Diffusion coefficient of an exclusion process whose hops depend on four neighbours

Each site of an infinite chain is empty (0) or holds a particle (1). Strings of adjacent sites change at these rates:
001010 ⇌ 000110: 2 both ways
001011 ⇌ 000111: 2 both ways
011000 ⇌ 010100: 2 both ways
011001 ⇌ 010101: 2 both ways
011010 ⇌ 010110: 1 both ways
011011 ⇌ 010111: 5 both ways
101010 ⇌ 100110: 2 both ways
101011 ⇌ 100111: 2 both ways
111000 ⇌ 110100: 2 both ways
111001 ⇌ 110101: 2 both ways
111010 ⇌ 110110: 5 both ways
111011 ⇌ 110111: 1 both ways
In equilibrium the sites are independent, and 0, 1 have probabilities 2/3, 1/3. Particles are conserved, so there is no gap: if nothing else is conserved, hydrodynamics predicts that a wave of small wave number k relaxes at the rate Dk². Bound the Green–Kubo coefficient D.

Bounds are rounded outwards (lower ones down, upper ones up). Percentages come from the printed bounds, and the one after “at least” is rounded down.

The density is 1/3, and the particle number's variance per site is χ = 2/9. By the Varadhan–Spohn formula, Dχ is the infimum of ΣPc(d + δG)². The sum is over the forward moves, of probability P, rate c and particle displacement d, and δG is the change in any weighted count G of local patterns. G = 0 gives Dχ ≤ (16/729)(2) + (8/729)(2) + (16/729)(2) + (8/729)(2) + (8/729) + (4/729)(5) + (8/729)(2) + (4/729)(2) + (8/729)(2) + (4/729)(2) + (4/729)(5) + (2/729) = 194/729, so D ≤ 97/81.

Upper bounds. Let N count a pattern, with * for any site. Scaling one count optimally removes b²/A, where b = ΣPc·d·δG and A = ΣPc·δG². For G = N(1*11) − N(11*1), the flux Pc splits by (d, δG) as (1, −1): 640/6561, (1, 0): 82/729, (1, 1): 112/2187, (1, 2): 32/6561. The distinct gains from a pattern of up to 5 sites that contains no 0, alone or less its mirror image:
G | b | A | D ≤
N(1*11) | −40/2187 | 640/6561 | 1.183
N(1**11) | 32/6561 | 0.1455 | 1.197
N(1*111) | −8/6561 | 0.05324 | 1.198
N(1*11) − N(11*1) | −80/2187 | 368/2187 | 1.162
N(1**11) − N(11**1) | 64/6561 | 0.1230 | 1.195
N(1*111) − N(111*1) | −16/6561 | 0.06910 | 1.198
Together, N(1*11) − N(11*1) and N(1*111) − N(111*1) have A = [[3312,1024], [1024,1360]]/19683 and b = (−80/2187, −16/6561). The weights −A⁻¹b = (0.269, −0.167) remove b·A⁻¹b, and give D ≤ 1.156.

Lower bounds. Take other reversible rates a, of either sign, on the same moves, such that forward minus backward rates in a window equal h(window less its last site) − h(window less its first). Then ΣPa·δG = 0 for every G, and Cauchy–Schwarz gives Dχ ≥ (ΣPad)²/Σ(Pa²/c).
With each rule padded to 6 sites, take a = 4 for 001010→000110, 3 for 001011→000111, 4 for 011000→010100, 4 for 011001→010101, 7 for 011010→010110, 6 for 011011→010111, 4 for 101010→100110, 3 for 101011→100111, 3 for 111000→110100, 3 for 111001→110101, 6 for 111010→110110, 5 for 111011→110111. Then h = 4[**11*] − [**111] − 4[*1*1*] + [*1*11] + 4[*11**] − [*111*] + [11*1*] − [111**], where brackets test a pattern. So Dχ ≥ (14/27)²/(4958/3645), and D ≥ 0.8894.

Optimizing over all patterns, or all such rates, within a window:
sites | independent choices of a | D ≥ | D ≤ | seconds
2 | – | – | 1.198 | <0.01
3 | – | – | 1.198 | <0.01
4 | – | – | 1.162 | <0.01
5 | – | – | 1.156 | 0.01
6 | 2 | 0.8894 | 1.088 | 0.03
7 | – | – | 1.077 | 0.1
8 | 5 | 0.9690 | 1.075 | 0.5
10 | 14 | 1.023 | – | 1

So 1.023 ≤ D ≤ 1.075, a width of 4.8% of the upper bound. The uncorrelated estimate G = 0 is too high by at least 11%. With the same rates at other densities (a on 8 sites, G on 7):
density | bound from G = 0 | D ≥ | D ≤
1/19 | 0.2034 | 0.1958 | 0.1964
1/7 | 0.5302 | 0.4816 | 0.4920
3/5 | 2.012 | 1.459 | 1.774
9/11 | 2.062 | 1.583 | 1.884